How densely can bosons fill a Landau level with some angular momenta forbidden?

Two species of bosons, in equal numbers, occupy one Landau level of the infinite plane, with magnetic length 1, and m is a pair's relative angular momentum. We bound the greatest filling ν, in particles per flux quantum, at which (a) no like pair has m = 0 or 2, and no unlike pair m = 0; (b) no like pair has m = 0 or 4, and no unlike pair m = 0 or 2; (c) no like pair has m = 0, 2 or 4, and no unlike pair m = 0, 1 or 2.

Ceilings on ν are rounded up, and ratios come from the printed numbers.

A particle has on average aₘ ≥ 0 partners of relative angular momentum m in its own species, and bₘ ≥ 0 in the other. The guiding centres Rⱼ have three nonnegative structure factors s = ⟨|Σⱼσⱼ exp(ik·Rⱼ)|²⟩/N, averaged over angles. In s₊, σ = 1 and the mean density's peak is removed; in s₋, σ = ±1 by species; and in sₓ, σ flips the species. With [f] = ∫s f exp(−x/2) dx, x = k² and Laguerre's Lₘ(x),

aₘ = ν − 2(−1)ᵐ + ([Lₘ]₊ + [Lₘ]₋)/2, bₘ = ν + ([Lₘ]₊ − [Lₘ]₋)/2, [Lₘ]ₓ = (−1)ᵐ(2 + bₘ).

The last relation holds because swapping a pair's labels is, by the statistics, swapping its positions. Likewise aₘ = 0 for odd m. A nonnegative function has a nonnegative moment, and adding amplitudes until only ν is left caps ν. Interval arithmetic proves each inequality for all x ≥ 0.

(a) a₀ = a₂ = b₀ = 0. Halperin's state, with powers 4 (like) and 1 (unlike), reaches ν = 2/5.
W₊ = 0.598L₀ + 0.255L₁ + 0.146L₂ + 0.025L₃ − 0.013L₄ − 0.011L₅ = 1 − 0.515x + 0.033x²/2 + 0.137x³/6 − 0.068x⁴/24 + 0.011x⁵/120 ≥ 0
W₋ = 0.511L₀ + 0.255L₁ + 0.146L₂ + 0.056L₃ + 0.013L₄ = 0.981 − 0.767x + 0.392x²/2 − 0.108x³/6 + 0.013x⁴/24 ≥ 0

x | 0.5 | 1 | 2 | 3.1 | 3.2 | 3.4 | 9.1 | 13.5
W₊ | 0.749 | 0.522 | 0.176 | 0.007 | 0.003 | 0.0002 | 1.177 | 0.227
W₋ | 0.644 | 0.393 | 0.096 | 0.001 | 0.001 | 0.004 | 0.382 | 0.052

So 0 ≤ [W₊]₊ + [W₋]₋ + 0.031b₃ + 0.026b₄ + 0.011b₅ = 1.642 − 2ν, and ν ≤ 0.8210.

(b) a₀ = a₄ = b₀ = b₂ = 0. Halperin's state, with powers 6 (like) and 3 (unlike), reaches ν = 2/9.
W₊ = 0.918L₀ + 0.103L₁ − 0.0125L₂ − 0.0095L₃ + 0.0005L₄ = 0.9995 − 0.0515x − 0.038x²/2 + 0.0075x³/6 + 0.0005x⁴/24 ≥ 0
W₋ = 0.029L₀ + 0.015L₁ + 0.0125L₂ + 0.0035L₃ + 0.0065L₄ = 0.0665 − 0.0765x + 0.062x²/2 − 0.0295x³/6 + 0.0065x⁴/24 ≥ 0
Y = 0.178L₀ + 0.088L₁ + 0.047L₂ + 0.018L₃ + 0.006L₄ = 0.337 − 0.26x + 0.137x²/2 − 0.042x³/6 + 0.006x⁴/24 ≥ 0

x | 0.5 | 1 | 2.3 | 3.3 | 7 | 9.8 | 12.2
W₊ | 0.969 | 0.930 | 0.796 | 0.670 | 0.187 | 0.039 | 0.275
W₋ | 0.035 | 0.016 | 0.002 | 0.007 | 0.014 | 0.165 | 0.819
Y | 0.223 | 0.139 | 0.023 | 0.003 | 0.073 | 0.085 | 0.188

So 0 ≤ [W₊]₊ + [W₋]₋ + [Y]ₓ + 0.031b₃ = 1.934 − 1.999ν, and ν ≤ 0.9675.

(c) a₀ = a₂ = a₄ = b₀ = b₁ = b₂ = 0. Halperin's state, with powers 6 (like) and 3 (unlike), reaches ν = 2/9.
W₊ = 0.499L₀ + 0.267L₁ + 0.146L₂ + 0.0535L₃ + 0.0345L₄ + 0.008L₅ − 0.004L₆ − 0.004L₇ = 1 − 0.8455x + 0.4495x²/2 − 0.0515x³/6 − 0.1255x⁴/24 + 0.1x⁵/120 − 0.032x⁶/720 + 0.004x⁷/5040 ≥ 0
W₋ = 0.117L₀ + 0.039L₁ + 0.06L₂ + 0.0535L₃ + 0.0355L₄ + 0.015L₅ + 0.004L₆ − 0.001L₇ = 0.323 − 0.5535x + 0.6225x²/2 − 0.3905x³/6 + 0.1355x⁴/24 − 0.018x⁵/120 − 0.003x⁶/720 + 0.001x⁷/5040 ≥ 0
Y = 0.002L₀ − 0.001L₁ + 0.001L₂ + 0.001L₄ − 0.001L₅ = 0.002 − 0.003x²/2 + 0.006x³/6 − 0.004x⁴/24 + 0.001x⁵/120 ≥ 0

x | 0.5 | 1 | 1.4 | 1.5 | 2 | 3.3 | 6.5 | 8.3
W₊ | 0.632 | 0.366 | 0.217 | 0.188 | 0.080 | 0.001 | 0.015 | 0.189
W₋ | 0.116 | 0.021 | 0.0004 | 0.001 | 0.026 | 0.153 | 0.123 | 0.019
Y | 0.002 | 0.001 | 0.001 | 0.001 | 0.002 | 0.005 | 0.012 | 0.008

So 0 ≤ [W₊]₊ + [W₋]₋ + [Y]ₓ + 0.006b₅ + 0.008b₆ + 0.003b₇ = 0.934 − 2ν, and ν ≤ 0.4670.

Optimized ceilings on ν follow, first from the pair constraints up to a given m, and last with one group of them left out.

Constraints | (a) | (b) | (c) | Time
m ≤ 2 | 1.0001 | – | – | 0.06 s
m ≤ 3 | 1.0001 | – | – | 0.08 s
m ≤ 4 | – | 0.9521 | 0.5001 | 0.09 s
m ≤ 5 | 0.8188 | 0.9376 | 0.5001 | 0.1 s
m ≤ 7 | 0.8025 | 0.9234 | 0.4534 | 0.2 s
m ≤ 11 | 0.7971 | 0.9164 | 0.4430 | 0.3 s
m ≤ 15 | 0.7969 | 0.9146 | 0.4328 | 0.4 s
m ≤ 19 | 0.7968 | 0.9144 | 0.4305 | 0.9 s
m ≤ 19 without the statistics' zeros | 1.0001 | 1.0001 | 1.0001 | –
m ≤ 19 without aₘ ≥ 0 | 0.8108 | 0.9153 | 0.4334 | –
m ≤ 19 without bₘ ≥ 0 | 0.7969 | 0.9635 | 0.4511 | –
m ≤ 19 without sₓ ≥ 0 | 0.7968 | 0.9530 | 0.4386 | –

So the greatest filling lies (a) between 2/5 and 0.7968, a ratio of 1.99; (b) between 2/9 and 0.9144, a ratio of 4.11; (c) between 2/9 and 0.4305, a ratio of 1.94. With pair constraints alone, the relaxations' optima begin with these uncertified amplitudes, where 0 means under 0.0005:

m | 0 | 1 | 2 | 3 | 4 | 5 | 6 | 7 | 8 | 9
(a) aₘ | 0 | 0 | 0 | 0 | 5.89 | 0 | 0 | 0 | 0 | 0
(a) bₘ | 0 | 2.49 | 0.98 | 0 | 0 | 0 | 0.53 | 0.79 | 3.75 | 1.40
(b) aₘ | 0 | 0 | 2.64 | 0 | 0 | 0 | 3.00 | 0 | 3.76 | 0
(b) bₘ | 0 | 2.72 | 0 | 0 | 3.72 | 0 | 0 | 0 | 0 | 4.29
(c) aₘ | 0 | 0 | 0 | 0 | 0 | 0 | 3.02 | 0 | 0 | 0
(c) bₘ | 0 | 0 | 0 | 2.97 | 1.07 | 0 | 0 | 0 | 0 | 0